Ising network of six spins with a mode that stretches two bonds

With Pauli matrices X, Y, Z, and no cut-off on the quanta, whose energy is the unit,
H = h + a†a + gV(a + a†), g = 1,
h = 0.5(X₁ + X₂ + X₃ + X₄ + X₅ + X₆) + 0.25(Z₁Z₂ + Z₂Z₃ + Z₂Z₄ + Z₂Z₅ + Z₃Z₄ + Z₃Z₅ + Z₃Z₆ + Z₄Z₅ + Z₄Z₆),
V = Z₂Z₃ + Z₄Z₆.
Enclose the lowest energy E.

Bounds are rounded outwards (lower ones down, upper ones up). Gaps come from the printed numbers.

h has the lowest level −3.209. With |A|² = A†A, dropping |a + gV|² leaves h − V² ≥ −6.244, where
V² = 2 + 2Z₂Z₃Z₄Z₆.
The bound ignores the commutators
C = [h, V] = −i(Y₂Z₃ + Z₂Y₃ + Y₄Z₆ + Z₄Y₆),
D = [V, C] = −2(X₂ + X₃ + X₄ + X₆),
C†C = 4 + 2(X₂X₃ + X₄X₆) + 2(Y₂Z₃Y₄Z₆ + Y₂Z₃Z₄Y₆ + Z₂Y₃Y₄Z₆ + Z₂Y₃Z₄Y₆).

Eigenstates have ⟨[H, Va]⟩ = ⟨(C − V)a − gV²⟩ = 0. Adding cg times this and its adjoint turns the square into |a + g(1 − c)V − gcC|², and leaves h − g²[(1 + c²)V² − c(1 − c)D + c²C†C]. Its lowest level, a lower bound on E for any c, is at least −6.145 at c = 0.03, −6.101 at 0.05, −6.065 at 0.1, −6.136 at 0.15 and −6.330 at 0.2 (near the best of eleven values tried, 10 ms in all). For c = 0.1 the operator is
h − 1.01V² + 0.09D − 0.01C†C = −2.06 + 0.5(X₁ + X₅) + 0.32(X₂ + X₃ + X₄ + X₆) + 0.25(Z₁Z₂ + Z₂Z₃ + Z₂Z₄ + Z₂Z₅ + Z₃Z₄ + Z₃Z₅ + Z₃Z₆ + Z₄Z₅ + Z₄Z₆) − 0.02(X₂X₃ + X₄X₆) − 0.02(Y₂Z₃Y₄Z₆ + Y₂Z₃Z₄Y₆ + Z₂Y₃Y₄Z₆ + Z₂Y₃Z₄Y₆) − 2.02Z₂Z₃Z₄Z₆.

The adiabatic bound works with the coordinate q = (a + a†)/2 instead. The zero-point energy of an oscillator of frequency κ gives a†a ≥ (1 − κ²)q² − (1 − κ)/2, and what is left can be minimized at each q. The lowest level of h + 2qV is concave in q, so it lies above its chords, and its slope is at most 4 in size. At q = −2.4, −2, …, 2.4 it is at least −11.076, −9.498, −7.932, −6.389, −4.905, −3.63, −3.209, −4.05, −5.4, −6.893, −8.437, −10.002, −11.579. With κ = 0.05 the worst piece is −2.177 − 3.9125q + 0.9975q² − 0.475, at q ≈ 1.961, so E ≥ −6.489. A finer and wider grid gives −6.488 at κ = 0.05, and a coherent state at q = 2 gives E ≤ −6.001.

Ritz gives −3.995 with 1 quantum, −4.648 with 2, −5.452 with 4, −5.959 with 8 and −6.0119229 with 16. From below, E ≥ x if every 64×64 pivot Fₙ = h + n − x − (n + 1)g²VFₙ₊₁⁻¹V is positive, where a completed square shows Fₙ ≥ n/2 for large n. With that and Ritz at 34 quanta, E is in [−6.0119312, −6.0119311] (0.1 s). Relative to the shift from h's level (≈ 2.80) the gaps are 8.3% (square), 1.9% (commutator) and 17% (adiabatic).

uncertified means | h | V² | D | C†C
lowest level at c = 0 | −2.63 | 3.61 | 3.96 | 3.40
at c = 0.1 | −2.25 | 3.88 | 1.75 | 4.72
Ritz state, with ⟨a†a⟩ ≈ 3.8 | −2.16 | 3.91 | 1.34 | 5.54

As g varies, with the lower bounds on the left:
g | square | commutator (c) | adiabatic (κ) | E | coherent state
0.25 | −3.348 | −3.297 (0.2) | −3.386 (0.75) | [−3.267, −3.266] | −3.221
0.5 | −3.815 | −3.629 (0.2) | −3.818 (0.35) | [−3.523, −3.522] | −3.413
0.75 | −4.741 | −4.489 (0.15) | −4.835 (0.1) | [−4.395, −4.394] | −4.364
1 | −6.244 | −6.065 (0.1) | −6.488 (0.05) | [−6.012, −6.011] | −6.001
1.5 | −11.016 | −10.952 (0.05) | −11.424 (0.05) | [−10.928, −10.927] | −10.925
2 | −17.943 | −17.912 (0.02) | −18.401 (0) | [−17.901, −17.900] | −17.900